Raising a lower bound a few operators at a time: one C–C σ bond and one C–H σ bond of [HC≡C···CH₃···SH]⁻ with C1 1.75 Å from C5 and 2.50 Å from S

The reacting complex [HC≡C···CH₃···SH]⁻, with C1 1.75 Å from C5 and 2.50 Å from S, in a straight line. Bond lengths in Å: C1–H4 1.08. We keep 4 electrons in 4 localized RHF/6-31G* orbitals, and freeze the other 36. Filled in the mean field: 1 = σ(C1–H4), 2 = σ(C1–C5). Empty: 3 = σ*(C1–C5), 4 = σ*(C1–H4).

Let a_p and b_p remove an up and a down electron from orbital p, and E_pq = a_p†a_q + b_p†b_q. Then H = Σ h_pq E_pq + ½ Σ (pq|rs) (E_pq E_rs − δ_qr E_ps) is defined by these rounded integrals, with h_pq = h_qp and (pq|rs) = (qp|rs) = (rs|pq). Any others are set to zero. That can drop small repulsion integrals, apart from their mean field, which we add to h. With that and the rounding, this H is only a model of the active space. Energies are in millihartree.
h11 = −1969, h22 = −1799, h33 = −1237, h44 = −1044, h12 = −122, h13 = −69, h14 = −118, h23 = −104, h24 = −42, h34 = −35
(11|11) = 709, (11|22) = 370, (11|33) = 454, (11|44) = 645, (22|22) = 625, (22|33) = 539, (22|44) = 359, (33|33) = 583, (33|44) = 444, (44|44) = 641
(12|12) = 13, (13|13) = 28, (14|14) = 156, (23|23) = 135, (24|24) = 10, (34|34) = 25
(11|12) = 6, (11|13) = 8, (11|14) = 3, (11|23) = 92, (11|24) = 19, (11|34) = 7, (22|12) = 23, (22|13) = 32, (22|14) = 62, (22|23) = −62, (22|24) = 9, (22|34) = 23, (33|12) = 14, (33|13) = 18, (33|14) = 105, (33|23) = 39, (33|24) = 8, (33|34) = 9, (44|12) = 3, (44|13) = 4, (44|14) = −20, (44|23) = 92, (44|24) = 17, (44|34) = 3
(12|13) = 17, (12|14) = 6, (12|23) = 3, (12|24) = 9, (12|34) = 14, (13|14) = 2, (13|23) = −2, (13|24) = 13, (13|34) = 24, (14|23) = 39, (14|24) = −5, (14|34) = −2, (23|24) = 6, (23|34) = −4, (24|34) = 14

E₀ is the lowest energy of this finite-basis H for 4 electrons with total spin 0. ⟨H⟩ is linear in the moments γ_pq = ⟨E_pq⟩ and Γ(pq|rs) = ⟨E_pq E_rs⟩ − δ_qr γ_ps, the spin-free one- and two-electron reduced density matrices (RDMs). As H is real, we can take the state to be real, with γ_pq = γ_qp and Γ(pq|rs) = Γ(rs|pq) = Γ(qp|sr). Minimizing ⟨H⟩ over all values of the moments that meet a chosen set of necessary conditions is a semidefinite program, and gives a lower bound (the variational 2-RDM method, or bootstrap).

Our operators are the excitations E_pq, the triplet excitations M_pq = √6 b_p†a_q, the singlet pairs S_pq = b_q a_p + b_p a_q, the triplet pairs T_pq = √6 a_q a_p, the hole pairs S† and T†, and c_p = √2 a_p and c†. The square roots only clear fractions. Averaging a state over all directions of its spin leaves γ and Γ unchanged, so we always do so, for trial states too. Then γ and Γ determine the averages of our operators' products. Normal ordering gives
⟨E_pq†E_rs⟩ = δ_pr γ_qs + Γ(qp|rs)
⟨M_pq†M_rs⟩ = 3δ_pr γ_qs − Γ(qp|rs) − 2Γ(qs|rp)
⟨S_pq†S_rs⟩ = Γ(pr|qs) + Γ(ps|qr)
⟨T_pq†T_rs⟩ = Γ(pr|qs) − Γ(ps|qr)
For holes, add 2δ_pq w_rs + 2δ_rs w_pq − δ_ps w_rq − δ_rq w_ps to each Γ(pq|rs), where w = δ − γ.

The N-representability conditions that we impose are:
- Sum rules, two for the number of electrons and one for the total spin: Σ γ_pp = 4, Σ_r Γ(pq|rr) = 3γ_pq and Σ_r Γ(pr|rq) = 0.
- Box bounds: 0 ≤ γ_pp ≤ 2, 0 ≤ Γ(pp|qq) ≤ 4, and any other γ is within ±1 and Γ within ±2.
- ⟨A†A⟩ ≥ 0 for each single operator A above.
- The square O†O has ⟨O†O⟩ ≥ 0 for every real combination O of the operators in a chosen basis, so that their moment matrix ⟨A†B⟩ is positive semidefinite. It has a block for each type of operator, and the constant 1 counts as type E. Complete blocks give the P (S, T), Q (S†, T†) and G (E, M) conditions.

This H is small enough to diagonalize, so we do that first. To make a trial state, we take the main kets of the exact lowest state, and optimize and round their amplitudes. This trial state, which we don't normalize, gives an upper bound. In its kets, pq creates the singlet pair a_p†b_q† + a_q†b_p†, and pp creates a_p†b_p†.
ψ = 500|11 22⟩ − 49|11 33⟩ − 44|22 44⟩ − 7|22 33⟩ + 6|11 23⟩ + 6|12 34⟩ − 5|14 23⟩ + 5|33 44⟩ − 4|12 33⟩ − 3|12 44⟩
Its energy is U ≈ −4777.956, and its correlation energy, counted from its first ket, is 30. The orbitals hold 1.98, 1.98, 0.02 and 0.02 electrons. By the gap we mean U minus the lower bound, and by a gain or loss a rise or fall of the lower bound. We also solve with complete blocks beforehand, and use that bound and E₀ to judge our progress and decide when to stop.

We start with the operators that act on a single orbital:
Complete blocks: c, c†
Block E: 1, E11, E22, E33, E44
Block M: M11, M22, M33, M44
Block S: S11, S22, S33, S44
Block S†: S11†, S22†, S33†, S44†
The bound is then −8020.

At each step we look for single operators or small groups that would rule out the current minimizer, and shortlist them, mainly by cheap estimates that use ψ. We try each candidate by solving again, and keep the one that raises the bound most per operator. Those that we show or work through are picked afterwards: the winner, and a sample that favours large gains and violations. Choices are made before rounding, and ties or very near ties are broken arbitrarily. Gains, losses and computed bounds follow from the rounded gaps, so a very small gain or loss shows as zero. Moments, matrix entries, weights and other diagnostics are each rounded from unrounded values, so they can disagree in the last digits, or show as zero when small. Numbers are computed in floating point unless they are called proved. Proved bounds are rounded outwards, and the windows between them come from the printed numbers, as do percentages. By the minimizer we mean the optimal moments, taken near their analytic centre if they aren't unique.

The dual solution is a certificate: it writes ⟨H⟩ as the bound plus nonnegative terms, such as weighted squares. A term's slack is its value in ψ, so the slacks add up to the gap and show where the bound, or ψ, falls short. In a tight certificate, an operator's square can therefore have a large weight only if the operator nearly annihilates ψ. A certificate's split into squares isn't unique, so squares that we quote in different places can come from different splits.

Step 1. The gap is 3242. We try 42 candidates, and show 14.
(a) The minimizer has Γ(11|14) = 2 (0.00 in ψ; coefficient 6 in ⟨H⟩, counting every term with this moment), γ11 = 1.98, γ14 = 0, γ44 = 0.02, Γ(11|11) = 1.98, Γ(11|44) = 0 and Γ(14|41) = 0. For O = M11 + M14,
⟨O†O⟩ = [3γ11 − 3Γ(11|11)] + [3γ44 − 2Γ(11|44) − Γ(14|41)] + 2[3γ14 − 3Γ(11|14)] = 0.00 + 0.06 − 12.00 = −11.94, against 0.1 in ψ.
Adding M14 would constrain Γ(14|33), Γ(14|44), Γ(13|34), Γ(12|24) and 2 more, whose box-bound terms have slack 261 + 180 + 155 + 95 + 177 = 868. It gains 725.
(b) The minimizer has Γ(24|34) = −2 (0.00 in ψ; coefficient 28 in ⟨H⟩), Γ(22|33) = 0.00, Γ(23|32) = 0.00 and Γ(44|44) = 0.02. For O = S23 + S44,
⟨O†O⟩ = [Γ(22|33) + Γ(23|32)] + 2Γ(44|44) + 4Γ(24|34) = 0.00 + 0.04 − 8.00 = −7.96, against 0.03 in ψ.
Adding S23 would constrain Γ(22|23), Γ(12|13), Γ(24|34) and Γ(23|33), whose box-bound terms have slack 411 + 68 + 56 + 12 = 547. It gains 820.
(c) The minimizer has Γ(12|23) = −2 (0.00 in ψ; coefficient 6 in ⟨H⟩) and Γ(13|22) = −2 (0.00 in ψ; coefficient 64 in ⟨H⟩). For A = M13 and B = M22,
⟨A†A⟩ = 3γ33 − 2Γ(11|33) − Γ(13|31) = 0.00
⟨A†B⟩ = −2Γ(12|23) − Γ(13|22) = 6, ⟨B†B⟩ = 3γ22 − 3Γ(22|22) = 0
So O = A − B has ⟨O†O⟩ = −12, against less than 0.1 in ψ.
Adding M13 would constrain Γ(13|44), Γ(13|22), Γ(11|13) and Γ(12|23), whose box-bound terms have slack 64 + 48 + 40 + 20 = 172. It gains 71. The new minimizer satisfies this square mainly by moving Γ(12|23) from −2 to 1.
Gains from other candidates: E23 → 928; E43 → 86; M12 → 85; M23 → 943; M24 → 92; M32 → 779; M34 → 48; M41 → 675; S14 → 729; S23† → 1026; S24† → 71.
We keep S23†, which puts a singlet pair into σ(C1–C5) and σ*(C1–C5). Since S23† puts an electron into the nearly full σ(C1–C5), it nearly annihilates ψ, and its square averages to only 0.0026 there. The new certificate has S23† in the square of S23† − 0.38 S22† − 0.15 S33† + 0.04 S11† + …, with weight 223, and its cross terms with S23† supply all of the coefficient 34 of Γ(12|13) in ⟨H⟩.

In tables, O combines the new operators, and perhaps some already in the basis, so that its square has a negative average at the minimizer.

Step 2. The gap is 2216. We try 42 candidates, and show 7.
Terms with most slack, taking at most one from each block: 131(2 + Γ(14|33)) has 263; 89(2 − Γ(14|44)) has 179.
The off-diagonal moments that lower the minimizer's energy most, relative to ψ, are Γ(14|33) = −2 (0.00 in ψ; coefficient 210 in ⟨H⟩), Γ(14|22) = −2 (0.00 in ψ; coefficient 124 in ⟨H⟩) and Γ(14|32) = −2 (0.01 in ψ; coefficient 78 in ⟨H⟩).
The minimizer has Γ(14|44) = 2 (0.00 in ψ; coefficient −40 in ⟨H⟩) and Γ(14|33) = −2 (0.00 in ψ; coefficient 210 in ⟨H⟩). For A = E33, B = E41 and C = E44,
⟨A†A⟩ = γ33 + Γ(33|33) = 0.10
⟨A†B⟩ = Γ(14|33) = −2, ⟨B†B⟩ = γ11 + Γ(14|41) = 1.98
⟨A†C⟩ = Γ(33|44) = 0, ⟨B†C⟩ = γ14 + Γ(14|44) = 2, ⟨C†C⟩ = γ44 + Γ(44|44) = 0.03
So O = A + B − C has ⟨O†O⟩ = −5.9, against 2.1 in ψ.
Adding E41 would constrain Γ(14|33), Γ(14|44), Γ(14|22) and Γ(11|14), whose box-bound terms have slack 263 + 179 + 91 + 87 = 620. It gains 689.
Other candidates:
add | O | ⟨O†O⟩ | in ψ | gain
E14 | E14 − E44 | −3.9 | 0.05 | 804
E42 | E33 − E42 − E44 | −5.9 | 2.0 | 73
M14 | M11 + M14 | −12 | 0.1 | 725
M24 | M11 − M24 | −12 | <0.1 | 92
S14 | S14 − S44 | −8.0 | 0.03 | 724
S14† | S11† − S14† | −8.0 | 0.03 | 807
We keep S14†, which puts a singlet pair into σ(C1–H4) and σ*(C1–H4). Since S14† puts an electron into the nearly full σ(C1–H4), it nearly annihilates ψ, and its square averages to only 0.0025 there. The new certificate has S14† in the square of S14† − 0.17 S44† − 0.14 S11† + 0.03 S23† + …, with weight 399, and its cross terms with S14† supply all of the coefficient 26 of Γ(13|42) in ⟨H⟩.

Step 3. The gap is 1409. We try 40 candidates, and show 7.
Off the diagonal, the energy is lowered most by Γ(14|33) = −1.92 (0.00 in ψ; coefficient 210 in ⟨H⟩), Γ(14|32) = −2 (0.01 in ψ; coefficient 78 in ⟨H⟩) and Γ(14|23) = −2 (−0.06 in ψ; coefficient 78 in ⟨H⟩).
The minimizer has Γ(13|33) = −2 (0.00 in ψ; coefficient 36 in ⟨H⟩), γ33 = 0.05, Γ(11|33) = 0.05, Γ(13|31) = −0.03 and Γ(33|33) = 0.04. For O = M13 − M33,
⟨O†O⟩ = [3γ33 − 2Γ(11|33) − Γ(13|31)] + [3γ33 − 3Γ(33|33)] + 6Γ(13|33) = 0.08 + 0.03 − 12.00 = −11.89, against less than 0.1 in ψ.
Adding M13 would constrain Γ(13|44), Γ(13|22), Γ(11|13), Γ(12|23) and 2 more, whose box-bound terms have slack 59 + 53 + 38 + 18 + 5 = 173. It gains 69.
Other candidates:
add | O | ⟨O†O⟩ | in ψ | gain
E14 | E14 + E33 | −3.7 | 0.06 | 230
E42 | E11 − E22 + E42 | −5.9 | 2.0 | 66
M14 | M14 − M33 | −12 | 0.1 | 152
M23 | M11 − M23 | −7.7 | 0.06 | 46
M24 | M24 + M33 | −12 | <0.1 | 92
S12† | S12† + S23† | −7.9 | <0.01 | 199
We keep E14, which moves an electron from σ*(C1–H4) to σ(C1–H4).

Step 4. The gap is 1179. We try 39 candidates, and show 8.
Terms with most slack: 78(2 + Γ(14|32)) has 157; 78(2 + Γ(14|23)) has 151; 32(2 + Γ(22|34)) has 64.
The minimizer has Γ(11|24) = −2 (0.00 in ψ; coefficient 38 in ⟨H⟩) and Γ(12|41) = −2 (0.00 in ψ; coefficient 12 in ⟨H⟩). For A = S12† and B = S14†,
⟨A†A⟩ = 2 − γ11 − γ22 + Γ(11|22) + Γ(12|21) = 0
⟨A†B⟩ = −γ24 + Γ(11|24) + Γ(12|41) = −4, ⟨B†B⟩ = 2 − γ11 − γ44 + Γ(11|44) + Γ(14|41) = 0.01
So O = A + B has ⟨O†O⟩ = −8.0, against 0.01 in ψ.
Adding S12† would constrain Γ(13|22), Γ(12|22), Γ(12|41), Γ(14|24) and 4 more, whose box-bound terms have slack 54 + 49 + 26 + 20 + 61 = 210. It gains 199.
Other candidates:
add | O | ⟨O†O⟩ | in ψ | gain
E23 | E14 + E23 | −3.9 | 0.06 | 188
M13 | M11 + M13 | −12 | <0.1 | 69
M24 | M11 − M24 | −12 | <0.1 | 92
M24, M31 | M11 − M24 + 0.7 M31 | −26 | 2.7 | 311
S12, S34 | S34 − S44 + 0.9 S12 | −21 | 1.5 | 218
S13 | S13 − S44 | −7.9 | 0.05 | 56
S24† | S14† − S24† | −7.9 | 0.03 | 128
We keep S12†, which puts a singlet pair into σ(C1–H4) and σ(C1–C5). The new certificate has S12† in the square of S12† + 0.22 S23† + 0.16 S14† + 0.11 S22† + …, with weight 51, and its cross terms with S12† supply 22 of the coefficient 46 of Γ(12|22) in ⟨H⟩.

Step 5. The gap is 980. We try 38 candidates, and show 11.
Slack in each block or other part of the certificate, leaving out any that rounds to zero: box bounds 927, E 3, M 1, S 1, S† 21, c 3, c† 24.
(a) The minimizer has Γ(24|44) = −2 (0.00 in ψ; coefficient 34 in ⟨H⟩), Γ(22|44) = 0.03, Γ(24|42) = −0.02 and Γ(44|44) = 0.03. For O = S24 + S44,
⟨O†O⟩ = [Γ(22|44) + Γ(24|42)] + 2Γ(44|44) + 4Γ(24|44) = 0.01 + 0.06 − 8.00 = −7.93, against 0.05 in ψ.
Adding S24 would constrain Γ(24|44), Γ(12|14) and Γ(23|43), whose box-bound terms have slack 32 + 24 + 16 = 72. It gains 86.
(b) The minimizer has Γ(23|42) = −2 (0.00 in ψ; coefficient 12 in ⟨H⟩) and Γ(22|34) = −2 (0.00 in ψ; coefficient 46 in ⟨H⟩). For A = S23† and B = S24†,
⟨A†A⟩ = 2 − γ22 − γ33 + Γ(22|33) + Γ(23|32) = 0.04
⟨A†B⟩ = −γ34 + Γ(22|34) + Γ(23|42) = −4.01, ⟨B†B⟩ = 2 − γ22 − γ44 + Γ(22|44) + Γ(24|42) = 0.04
So O = A + B has ⟨O†O⟩ = −7.9, against 0.02 in ψ.
Adding S24† would constrain Γ(22|34), Γ(12|44), Γ(24|44), Γ(12|14) and 3 more, whose box-bound terms have slack 64 + 44 + 32 + 24 + 44 = 208. It gains 199.
(c) The minimizer has Γ(11|13) = 2 (0.00 in ψ; coefficient 16 in ⟨H⟩), γ11 = 1.97, γ13 = 0, γ33 = 0.06, Γ(11|11) = 1.97, Γ(11|33) = 0.10 and Γ(13|31) = −0.05. For O = M11 + M13,
⟨O†O⟩ = [3γ11 − 3Γ(11|11)] + [3γ33 − 2Γ(11|33) − Γ(13|31)] + 2[3γ13 − 3Γ(11|13)] = 0.00 + 0.03 − 12.00 = −11.97, against less than 0.1 in ψ.
Adding M13 would constrain Γ(13|44), Γ(13|33), Γ(13|22), Γ(12|23) and 2 more, whose box-bound terms have slack 44 + 29 + 24 + 16 + 20 = 133. It gains 123.
Gains from other candidates: E23 → 190; E24 → 63; M34 → 48; M41 → 50; M42 → 47; S13 → 59; S13† → 86; S34† → 157.
We keep S24†, which puts a singlet pair into σ(C1–C5) and σ*(C1–H4).

Step 6. The gap is 781. We try 37 candidates, and show 8.
Terms with most slack: 78(2 + Γ(14|32)) has 157; 78(2 + Γ(14|23)) has 151; 29(2 − Γ(12|23)) has 58.
(a) The minimizer has Γ(14|34) = 2 (0.00 in ψ; coefficient −4 in ⟨H⟩), γ33 = 0.07, γ44 = 0.03, Γ(14|41) = −0.01 and Γ(34|43) = 0.00. For O = E14 − E43,
⟨O†O⟩ = [γ44 + Γ(14|41)] + [γ33 + Γ(34|43)] − 2Γ(14|34) = 0.02 + 0.07 − 4.00 = −3.91, against 0.04 in ψ.
Adding E43 would constrain Γ(33|34), Γ(34|44) and Γ(14|34), whose box-bound terms have slack 15 + 9 + 8 = 32. It gains 76.
(b) The minimizer has Γ(14|32) = −2 (0.01 in ψ; coefficient 78 in ⟨H⟩) and Γ(23|32) = 0.01. For O = E14 + E23,
⟨O†O⟩ = [γ44 + Γ(14|41)] + [γ33 + Γ(23|32)] + 2Γ(14|32) = 0.02 + 0.08 − 4.00 = −3.90, against 0.06 in ψ.
Adding E23 would constrain Γ(14|32), whose box-bound term has slack 157. It gains 188.
(c) The minimizer has Γ(11|13) = 2 (0.00 in ψ; coefficient 16 in ⟨H⟩), γ11 = 1.97, γ13 = 0.00, Γ(11|11) = 1.97, Γ(11|33) = 0.11 and Γ(13|31) = −0.06. For O = M11 + M13,
⟨O†O⟩ = [3γ11 − 3Γ(11|11)] + [3γ33 − 2Γ(11|33) − Γ(13|31)] + 2[3γ13 − 3Γ(11|13)] = 0.00 + 0.05 − 12.00 = −11.95, against less than 0.1 in ψ.
Adding M13 would constrain Γ(12|23), Γ(13|33), Γ(13|44), Γ(14|43) and Γ(11|13), whose box-bound terms have slack 58 + 37 + 30 + 3 + 3 = 131. It gains 122.
Gains from other candidates: E24 → 39; S13 → 59; S13† → 173; S34† → 154; T14 and T34 → 65.
We keep E23, which moves an electron from σ*(C1–C5) to σ(C1–C5). The new certificate has E23 in the square of E23 − 0.63 E33 + 0.46 E14 + 1.11 + …, with weight 85, and its cross terms with E23 supply all of the coefficient 78 of Γ(14|32) in ⟨H⟩.

Step 7. The gap is 593. We try 37 candidates, and show 11.
Slack by part: box bounds 566, E 7, M 1, S 1, S† 13, c† 5.
(a) The minimizer has Γ(13|41) = −2 (0.00 in ψ; coefficient 4 in ⟨H⟩), γ33 = 0.05, γ34 = −0.01, γ44 = 0.03, Γ(13|31) = −0.03 and Γ(14|41) = −0.01. For O = E13 + E14,
⟨O†O⟩ = [γ33 + Γ(13|31)] + [γ44 + Γ(14|41)] + 2[γ34 + Γ(13|41)] = 0.02 + 0.02 − 4.02 = −3.98, against 0.02 in ψ.
Adding E13 would constrain Γ(13|44), Γ(11|13), Γ(13|22) and Γ(13|41), whose box-bound terms have slack 65 + 40 + 25 + 14 = 144. It gains 198.
(b) The minimizer has Γ(11|13) = 2 (0.00 in ψ; coefficient 16 in ⟨H⟩), γ11 = 1.97, γ13 = 0.00, Γ(11|11) = 1.97 and Γ(11|33) = 0.07. For O = M11 + M13,
⟨O†O⟩ = [3γ11 − 3Γ(11|11)] + [3γ33 − 2Γ(11|33) − Γ(13|31)] + 2[3γ13 − 3Γ(11|13)] = 0.00 + 0.04 − 12.00 = −11.96, against less than 0.1 in ψ.
Adding M13 would constrain Γ(13|44), Γ(11|13), Γ(13|22) and Γ(14|43), whose box-bound terms have slack 65 + 40 + 25 + 1 = 131. It gains 130.
(c) For O = S11† − S13†,
⟨O†O⟩ = [4 − 4γ11 + 2Γ(11|11)] + [2 − γ11 − γ33 + Γ(11|33) + Γ(13|31)] − 2[2Γ(11|13) − 2γ13] = 0.06 + 0.02 − 8.00 = −7.92, against 0.05 in ψ.
Adding S13† would constrain Γ(12|34), Γ(11|13), Γ(13|41), Γ(12|32) and 2 more, whose box-bound terms have slack 56 + 40 + 14 + 12 + 20 = 142. It gains 129.
Gains from other candidates: E12 → 47; E43 → 79; M24 → 10; M43 → 72; S13 → 60; S24 → 6; S34† → 164; T13† and T24† → 53.
We keep E13, which moves an electron from σ*(C1–C5) to σ(C1–H4). The new certificate has E13 in the square of E13 + 0.92 E22 + 0.64 E33 − 2.26 + …, with weight 25, and its cross terms with E13 supply 46 of the coefficient 64 of Γ(13|22) in ⟨H⟩.

Step 8. The gap is 395. We try 35 candidates, and show 11.
(a) The minimizer has Γ(23|24) = −2 (0.00 in ψ; coefficient 12 in ⟨H⟩) and Γ(13|24) = −2 (0.00 in ψ; coefficient 26 in ⟨H⟩). For A = S34†, B = S12† and C = S22†,
⟨A†A⟩ = 2 − γ33 − γ44 + Γ(33|44) + Γ(34|43) = 1.92
⟨A†B⟩ = Γ(13|24) + Γ(14|23) = −4, ⟨B†B⟩ = 2 − γ11 − γ22 + Γ(11|22) + Γ(12|21) = 0.01
⟨A†C⟩ = 2Γ(23|24) = −4, ⟨B†C⟩ = −2γ12 + 2Γ(12|22) = −0.02, ⟨C†C⟩ = 4 − 4γ22 + 2Γ(22|22) = 0.10
So O = A + 0.8B + 0.8C has ⟨O†O⟩ = −11, against 1.9 in ψ.
Adding S34† would constrain Γ(14|23), Γ(13|24), Γ(23|24), Γ(33|34) and Γ(13|14), whose box-bound terms have slack 151 + 52 + 24 + 24 + 8 = 259. It gains 157.
(b) The minimizer has Γ(12|41) = 1.79 (0.00 in ψ; coefficient 12 in ⟨H⟩), γ11 = 1.96, γ44 = 0.04, Γ(11|11) = 1.96, Γ(11|24) = −2, Γ(22|44) = 0.04 and Γ(24|42) = −0.02. For O = M11 + M24,
⟨O†O⟩ = [3γ11 − 3Γ(11|11)] + [3γ44 − 2Γ(22|44) − Γ(24|42)] − 2[Γ(11|24) + 2Γ(12|41)] = 0.00 + 0.06 − 3.16 = −3.10, against 0.01 in ψ.
Adding M24 would constrain Γ(11|24), whose box-bound term has slack 4. It gains 9.
(c) The minimizer has Γ(14|23) = −2 (−0.06 in ψ; coefficient 78 in ⟨H⟩), γ22 = 1.95, Γ(14|41) = −0.01 and Γ(23|32) = −0.01. For O = E14 + 0.6 E32,
⟨O†O⟩ = [γ44 + Γ(14|41)] + 0.36[γ22 + Γ(23|32)] + 1.2Γ(14|23) = 0.03 + 0.70 − 2.40 = −1.67, against 0.65 in ψ.
Adding E32 would constrain Γ(14|23), whose box-bound term has slack 151. It gains 151.
Gains from other candidates: E41 → 152; M23 → 16; M32 → 12; M34 → 36; M42 → 6; S24 → 6; S34 → 67; T13 and T24 → 52.
We keep S34†, which puts a singlet pair into σ*(C1–C5) and σ*(C1–H4). The new certificate has S34† in the square of S12† + 0.42 S14† − 0.33 S23† + 0.32 S34† + …, with weight 40, and its cross terms with S34† supply all of the coefficient 26 of Γ(13|24) in ⟨H⟩.

Step 9. The gap is 237.8. We try 34 candidates, and show 10.
Slack by part: box bounds 199, single operators 1, E 9, S 1, S† 24, c† 4.
Terms with most slack: 52(2 + Γ(14|23)) has 101; 28(2 + Γ(12|34)) has 56.
Off the diagonal, the energy is lowered most by Γ(14|23) = −2 (−0.06 in ψ; coefficient 78 in ⟨H⟩), Γ(11|24) = −1.98 (0.00 in ψ; coefficient 38 in ⟨H⟩) and Γ(12|43) = −1.99 (0.00 in ψ; coefficient 28 in ⟨H⟩).
add | O | ⟨O†O⟩ | in ψ | gain
E12, E34, E43 | E12 + 0.9 E43 − 0.8 E14 + 0.5 E34 | −12 | <0.1 | 119.2
E32 | E14 + 0.6 E32 | −1.7 | 0.65 | 104.2
E41 | E23 + 0.6 E41 | −1.7 | 0.66 | 103.6
M23 | M11 − 0.7 M23 | −0.19 | 0.033 | 4.4
M43 | M33 − M43 | −8.2 | 0.06 | 26.0
S13 | S13 − S44 | −7.9 | 0.05 | 20.6
S14 | S14 + 0.8 S33 | −0.26 | 0.027 | 9.2
S13† | S13† + S22† | −7.9 | 0.05 | 98.5
T12†, T34† | T12† − 0.5 T34† | −2.2 | 1.4 | 72.8
T13†, T24† | T13† + T24† | −3.9 | 0.06 | 55.0
We keep E32, which moves an electron from σ(C1–C5) to σ*(C1–C5).

Step 10. The gap is 133.6. We try 32 candidates, and show 7.
Terms with most slack: 28(2 + Γ(12|34)) has 56; 7.5(2 − Γ(11|34)) has 15; the square of S14† + 0.51 S12† + 0.45 S22† − 0.37 S24† + … with weight 36 has 14.
Off the diagonal, the energy is lowered most by Γ(11|24) = −1.98 (0.00 in ψ; coefficient 38 in ⟨H⟩), Γ(12|43) = −2.00 (0.00 in ψ; coefficient 28 in ⟨H⟩) and Γ(12|34) = −2 (−0.01 in ψ; coefficient 28 in ⟨H⟩).
add | O | ⟨O†O⟩ | in ψ | gain
E21 | E21 + 0.6 E32 | −1.7 | 0.73 | 14.5
E24 | E13 − E24 | −3.9 | <0.01 | 24.5
E43 | E14 − E43 | −4.0 | 0.04 | 37.8
M42 | M11 + 0.3 M42 | −0.64 | 0.53 | 3.6
S13 | S13 − S44 | −7.9 | 0.05 | 20.3
S13† | S13† + S22† | −7.9 | 0.05 | 95.3
T13†, T24† | T13† + T24† | −4.0 | 0.06 | 56.3
We keep S13†, which puts a singlet pair into σ(C1–H4) and σ*(C1–C5).

If a square averages to −v at the minimizer, forcing it up to zero should raise the bound by about kv²/2, where k is its stiffness. A new operator often gains more than that, since it allows other squares too. One extra solve gives the stiffness of every square: 1/k = gᵀ(∇²Φ)⁻¹g, where g is the gradient of that average with respect to the independent moments, and Φ = −μ Σ log det is the interior-point solver's barrier, summed over the blocks and scalar inequalities, at the central path's point with μ = gap/200. These estimates can be a poor guide, so we leave them out at steps where box bounds account for much of the gap, and out of a step's table, or its set of worked examples, if that has an estimate far above the gap.

Step 11. The gap is 38.3. We try 31 candidates, and show 9.
Slack by part: box bounds 8.0, E 7.7, M 0.4, S 1.2, S† 20.7, c 0.3.
Terms with most slack: the square of S14† − 0.71 S23† − 0.49 S24† + 0.46 S12† + … with weight 23 has 12; the square of E14 + 0.57 E33 + 0.43 E22 − 1.13 + … with weight 186 has 7.
(a) The minimizer has Γ(33|34) = −0.97 (0.00 in ψ; coefficient 18 in ⟨H⟩), γ33 = 0.03, Γ(33|33) = 0.03, Γ(33|44) = 0.05 and Γ(34|43) = −0.03. For O = M33 − M43,
⟨O†O⟩ = [3γ33 − 3Γ(33|33)] + [3γ33 − 2Γ(33|44) − Γ(34|43)] + 6Γ(33|34) = 0.00 + 0.02 − 5.82 = −5.80, against 0.06 in ψ.
Adding M43 would give the enlarged matrix the lowest eigenvalue −4.1, whose eigenvector's square has stiffness 5.1, which suggests a gain of 43, except that a gain can't exceed the gap. It gains 10.2.
(b) The minimizer has Γ(23|34) = −1.97 (0.00 in ψ; coefficient −8 in ⟨H⟩), γ22 = 1.97, γ24 = 0.02, γ44 = 0.03 and Γ(23|32) = 0.00. For O = E34 + 0.6 E32,
⟨O†O⟩ = [γ44 + Γ(34|43)] + 0.36[γ22 + Γ(23|32)] + 1.2[γ24 + Γ(23|34)] = 0.00 + 0.71 − 2.34 = −1.63, against 0.73 in ψ.
Adding E34 would give eigenvalue −1.9 and stiffness 14, so we expect 25. It gains 16.6.
Gains from other candidates: E43 → 15.2; M34 → 10.4; M42 → 3.6; S14 → 2.5; S34 → 10.5; T14, T23 and T34 → 8.0; T14† and T23† → 4.0.
We keep E34, which moves an electron from σ*(C1–H4) to σ*(C1–C5).

Step 12. The gap is 21.66. We try 30 candidates, and show 11.
Terms with most slack: the square of E14 + 0.68 E33 + 0.54 E22 − 1.38 + … with weight 187 has 7; the square of S11† + 0.79 S23† − 0.63 S12† + 0.38 S24† + … with weight 76 has 5.
(a) The minimizer has Γ(13|42) = 2 (0.00 in ψ; coefficient 26 in ⟨H⟩), Γ(12|43) = −2.00 (0.00 in ψ; coefficient 28 in ⟨H⟩), Γ(11|44) = 0.00, Γ(14|41) = 0.00, Γ(22|33) = 0.01 and Γ(23|32) = 0.00. For O = T14 + T23,
⟨O†O⟩ = [Γ(11|44) − Γ(14|41)] + [Γ(22|33) − Γ(23|32)] + 2[Γ(12|43) − Γ(13|42)] = 0.00 + 0.01 − 8.00 = −7.99, against less than 0.01 in ψ.
Adding T14 and T23 would give eigenvalue −4.0 and stiffness 4.9, so we expect 39, except that a gain can't exceed the gap. They gain 4.00.
(b) The minimizer has γ22 = 1.97, γ44 = 0.04, Γ(12|21) = −1.96 and Γ(34|43) = −0.02. For O = E12 + E34,
⟨O†O⟩ = [γ22 + Γ(12|21)] + [γ44 + Γ(34|43)] + 2Γ(12|43) = 0.01 + 0.02 − 4.00 = −3.97, against 0.03 in ψ.
Adding E12 would give eigenvalue −2.0 and stiffness 20, so we expect 40, except that a gain can't exceed the gap. It gains 4.51.
(c) The minimizer has Γ(14|23) = −0.25 (−0.06 in ψ; coefficient 78 in ⟨H⟩). For A = E14, B = E23, C = E32 and D = E41,
⟨A†A⟩ = γ44 + Γ(14|41) = 0.034
⟨A†B⟩ = Γ(14|32) = 0.024, ⟨B†B⟩ = γ33 + Γ(23|32) = 0.03
⟨A†C⟩ = Γ(14|23) = −0.25, ⟨B†C⟩ = Γ(23|23) = −0.22, ⟨C†C⟩ = γ22 + Γ(23|32) = 1.97
⟨A†D⟩ = Γ(14|14) = −0.26, ⟨B†D⟩ = Γ(14|23) = −0.25, ⟨C†D⟩ = Γ(14|32) = 0.02, ⟨D†D⟩ = γ11 + Γ(14|41) = 1.96
So O = A + 0.9B + 0.2C + 0.2D has ⟨O†O⟩ = −0.11, against 0.028 in ψ.
Adding E41 would give eigenvalue −0.066 and stiffness 3000, so we expect 6.5. It gains 9.31.
Gains from other candidates: E24 → 4.62; M13 → 1.09; M13 and M24 → 5.27; M23 → 0.36; M43 → 0.14; S12 → 0.97; S14 → 1.10; T14† and T23† → 4.00.
We keep E41, which moves an electron from σ(C1–H4) to σ*(C1–H4). To see why E14 and E41 go together, note that E14|22 44⟩ = E41|11 22⟩. These kets have amplitudes −44 and 500 in ψ, so they cancel in E14 + 0.088 E41. Its square averages to 0.0021 in ψ, against 0.017 for E14 alone. The new certificate has E41 in the square of E14 + 0.26 E33 + 0.11 E41 − 0.48 + …, with weight 392, and its cross terms with E41 supply 85 of the coefficient 156 of Γ(14|14) in ⟨H⟩.

Step 13. The gap is 12.35. We try 29 candidates, and show 6.
add | O | ⟨O†O⟩ | in ψ | gain
E12 | E12 + E34 | −4.0 | 0.03 | 4.64
E24 | E13 − E24 | −4.0 | <0.01 | 4.81
M12, M34 | M12 + M34 | −4.0 | 0.10 | 4.45
M13, M24 | M13 − M24 | −3.9 | <0.01 | 4.82
T14, T23 | T14 + T23 | −8.0 | <0.01 | 4.00
T14†, T23† | T14† + T23† | −8.0 | <0.01 | 4.00
We keep E24, which moves an electron from σ*(C1–H4) to σ(C1–C5).

Step 14. The gap is 7.54. We try 28 candidates, and show 10.
Slack by part: single operators 0.1, E 1.5, M 0.3, S 0.2, S† 5.4.
(a) The minimizer has Γ(14|34) = 0.047 (0.00 in ψ; coefficient −4 in ⟨H⟩), Γ(11|33) = 0.01, Γ(13|31) = −0.01 and Γ(44|44) = 0.02. For O = S13 − 0.8 S44,
⟨O†O⟩ = [Γ(11|33) + Γ(13|31)] + 1.28Γ(44|44) − 3.2Γ(14|34) = 0.000 + 0.026 − 0.150 = −0.124, against 0.039 in ψ.
Adding S13 would give eigenvalue −0.091 and stiffness 87, so we expect 0.36. It gains 0.55.
(b) The minimizer has Γ(24|34) = −0.063 (0.00 in ψ; coefficient 28 in ⟨H⟩), γ33 = 0.03, γ44 = 0.02, Γ(24|42) = −0.01 and Γ(34|43) = −0.02. For O = E24 + E43,
⟨O†O⟩ = [γ44 + Γ(24|42)] + [γ33 + Γ(34|43)] + 2Γ(24|34) = 0.010 + 0.010 − 0.126 = −0.106, against 0.022 in ψ.
Adding E43 would give eigenvalue −0.075 and stiffness 560, so we expect 1.6. It gains 1.85.
(c) The minimizer has Γ(22|44) = 0.01 and Γ(33|44) = 0.04. For O = M43 − 0.9 M24,
⟨O†O⟩ = [3γ33 − 2Γ(33|44) − Γ(34|43)] + 0.81[3γ44 − 2Γ(22|44) − Γ(24|42)] + 5.4Γ(24|34) = 0.03 + 0.04 − 0.34 = −0.27, against 0.063 in ψ.
Adding M24 and M43 would give eigenvalue −0.16 and stiffness 100, so we expect 1.3. They gain 1.33, and separately they gain 0.10 and 0.00.
Gains from other candidates: E12 → 0.44; E21 → 0.93; M14, M24 and M43 → 1.42; M21 → 0.24; S12 → 0.58; S14 → 0.34; S23 → 1.49.
We keep E43, which moves an electron from σ*(C1–C5) to σ*(C1–H4).

Step 15. The gap is 5.69. We try 27 candidates, and show 6.
Terms with most slack: the square of S12† − 0.54 S13† − 0.47 S24† − 0.38 S23† + … with weight 91 has 1.4; the square of E34 − 0.71 E43 + 0.42 E13 − 0.68 + … with weight 48 has 1.2.
Off the diagonal, the energy is lowered most by Γ(14|14) = −0.201 (−0.175 in ψ; coefficient 156 in ⟨H⟩), Γ(13|22) = −0.06 (0.00 in ψ; coefficient 64 in ⟨H⟩) and Γ(23|23) = −0.217 (−0.194 in ψ; coefficient 135 in ⟨H⟩).
add | lowest eigenvector of the enlarged matrix | eigenvalue −v | eigenvector's square in ψ | k | kv²/2 | gain
E21 | 0.6 E21 + 0.6 E34 + 0.3 E11 − 0.2 E33 + … | −0.012 | 0.0061 | 8400 | 0.60 | 0.85
M12 | 0.6 M12 − 0.6 M11 + 0.4 M22 + 0.3 M33 + … | −0.017 | 0.018 | 2100 | 0.30 | 0.45
M14 | 0.6 M33 − 0.6 M11 − 0.4 M22 − 0.1 M14 + … | −0.0012 | 0.0039 | 13000 | 0.01 | 0.04
S14 | 0.7 S33 + 0.7 S14 + 0.08 S22 − 0.03 S44 + … | −0.017 | 0.0016 | 5000 | 0.72 | 0.27
S23 | 0.7 S44 + 0.7 S23 + 0.07 S11 + … | −0.020 | 0.0017 | 2900 | 0.58 | 0.22
T13†, T14†, T24† | 0.6 T14† + 0.6 T24† + 0.5 T13† | −0.015 | 0.017 | 2600 | 0.29 | 0.37
We keep E21, which moves an electron from σ(C1–H4) to σ(C1–C5). The new certificate has E21 in the square of E23 − 0.85 E22 + 0.75 E21 + 1.23 + …, with weight 58.

Steps 16 to 19, showing only what we keep:
step | gap | add | O | ⟨O†O⟩ | in ψ | gain
16 | 4.84 | E12 | E12 + 0.8 E34 − 0.4 E11 + 0.4 E22 − 0.3 E44 | −0.0077 | 0.031 | 0.48
17 | 4.36 | M14, M23, M32, M41 | M14 + M23 − 0.2 M32 − 0.1 M41 | −0.11 | 0.049 | 1.99
18 | 2.367 | E42 | E14 − 0.3 E23 + 0.08 E41 − 0.03 E42 | −0.0010 | 0.0013 | 0.275
19 | 2.092 | S34 | S44 + 0.8 S34 + 0.1 S11 | −0.015 | 0.0012 | 0.224

With 22 operators added, the bound is −4779.824 and the gap is 1.868. We stop here to keep the program small.

To judge what completing one block would gain, we can add up kv²/2 over the negative eigenvectors that it would have at the last minimizer:
block | lowest eigenvalue | Σ kv²/2 | gain
E | −0.0017 | 0.15 | 0.166
M | −0.0049 | 0.10 | 0.186
S | −0.0063 | 0.13 | 0.173
T | −0.0061 | 0.14 | 0.219
T† | −0.0061 | 0.14 | 0.219
Completing every block, which gives all of P, Q and G, would leave a gap of 1.264. Adding the T1 and T2 conditions as well, ⟨O†O + OO†⟩ ≥ 0 for every cubic O, would leave 0.174.

To see which of the first 18 choices still matter, we take each out of the final basis in turn:
operators | gain when added | loss if removed now
S23† | 1026 | 0.612
S14† | 807 | 0.603
E14 | 230 | 5.88
S12† | 199 | 0.075
S24† | 199 | 0.016
E23 | 188 | 4.12
E13 | 198 | 2.67
S34† | 157 | 0.199
E32 | 104.2 | 10.67
S13† | 95.3 | 0.055
E34 | 16.6 | 2.73
E41 | 9.31 | 9.51
E24 | 4.81 | 1.49
E43 | 1.85 | 1.70
E21 | 0.85 | 0.994
E12 | 0.48 | 0.988
M14, M23, M32, M41 | 1.99 | 2.24
E42 | 0.275 | 0.264

Every eigenstate is also stationary, with ⟨[H, E_pq]⟩ = 0, which is linear in the same moments.
This is what the most violated of these conditions would have gained at step 7, where the gap was 593 and our choice gained 198:
condition | value at the minimizer | gain
⟨[H, E13]⟩ = 0 | 1112 | 34
⟨[H, E14]⟩ = 0 | 25 | 0
⟨[H, E23]⟩ = 0 | 123 | 9
⟨[H, E24]⟩ = 0 | 1202 | 30
⟨[H, E34]⟩ = 0 | −359 | 16
Imposing them for all p and q gains 178 at that step, 0.026 with the final basis, and 0.000 with complete blocks.

A cheaper search takes the candidate with the highest score per operator at each step, without trying the others. Let −v be the lowest eigenvalue that the candidate's block would have at the minimizer, and s the average in ψ of that eigenvector's square. To offset the factors √6, we divide the violations in blocks M, T and T† by 3 before comparing them. From the same start, each score picks up to 13 operators, and stops sooner if it finds no candidate that fits. These are its picks, and the gap after each:
By the violation v: S23† → 2216; S24† → 2112; S14† → 1281; S12† → 993; S13† → 820; S34† → 543; E34 → 492; E21 → 361; E24 → 243.7; E13 → 147.1; E31 → 61.3; S14 → 40.5; S23 → 28.80.
By the relative violation v/(v + s): E24 → 3167; E13 → 2963; M24 → 2922; M13 → 2846; M14 → 2076; M23 → 985; M34 → 827; S14† → 789; S24† → 755; M21 → 353; S23 → 296.4; M12 → 280.8; S13 → 272.7.
By their product v²/(v + s): S23 → 2422; S24 → 2319; S14 → 1467; S34 → 1296; S13 → 1008; S12 → 579; E12 → 535; E34 → 484; E14 → 278.6; E23 → 130.2; E32 → 24.63; S24† → 22.62; S23† → 19.40.
The search above left 7.54 after 13 operators.

The sum-of-squares certificate for the conditions that we chose, rounded to rational numbers and verified in exact arithmetic, proves E₀ ≥ −4779.825. These are some of its main squares:
weight | operator | slack
418 | E14 + 0.18 E33 + 0.13 E23 − 0.27 + … | 0.17
251 | E22 + 0.93 E33 + 0.38 E12 − 1.95 + … | 0.52
219 | E23 + 0.14 E24 + 0.1 E32 − 0.1 E13 + … | 0.11
104 | S11† + 0.21 S22† + 0.15 S14† + 0.09 S44† + … | 0.15
91 | M23 + 0.39 M22 + 0.21 M14 + 0.18 M33 + … | 0.11
39 | S44 + 0.43 S34 + 0.38 S33 + 0.1 S11 + … | 0.01
The sum E22 + E33 counts the electrons in σ(C1–C5) and σ*(C1–C5) together, and that number fluctuates much less than its parts: its variance is 0.0010 in ψ, against 0.040 for E22 alone.

With the trial state, we have proved −4779.825 ≤ E₀ ≤ −4777.955, a window of 1.870, or 6.2% of ψ's correlation energy. Our earlier diagonalization gave E₀ ≈ −4778.130, so the lower bound is off by 1.695 and the upper by 0.175.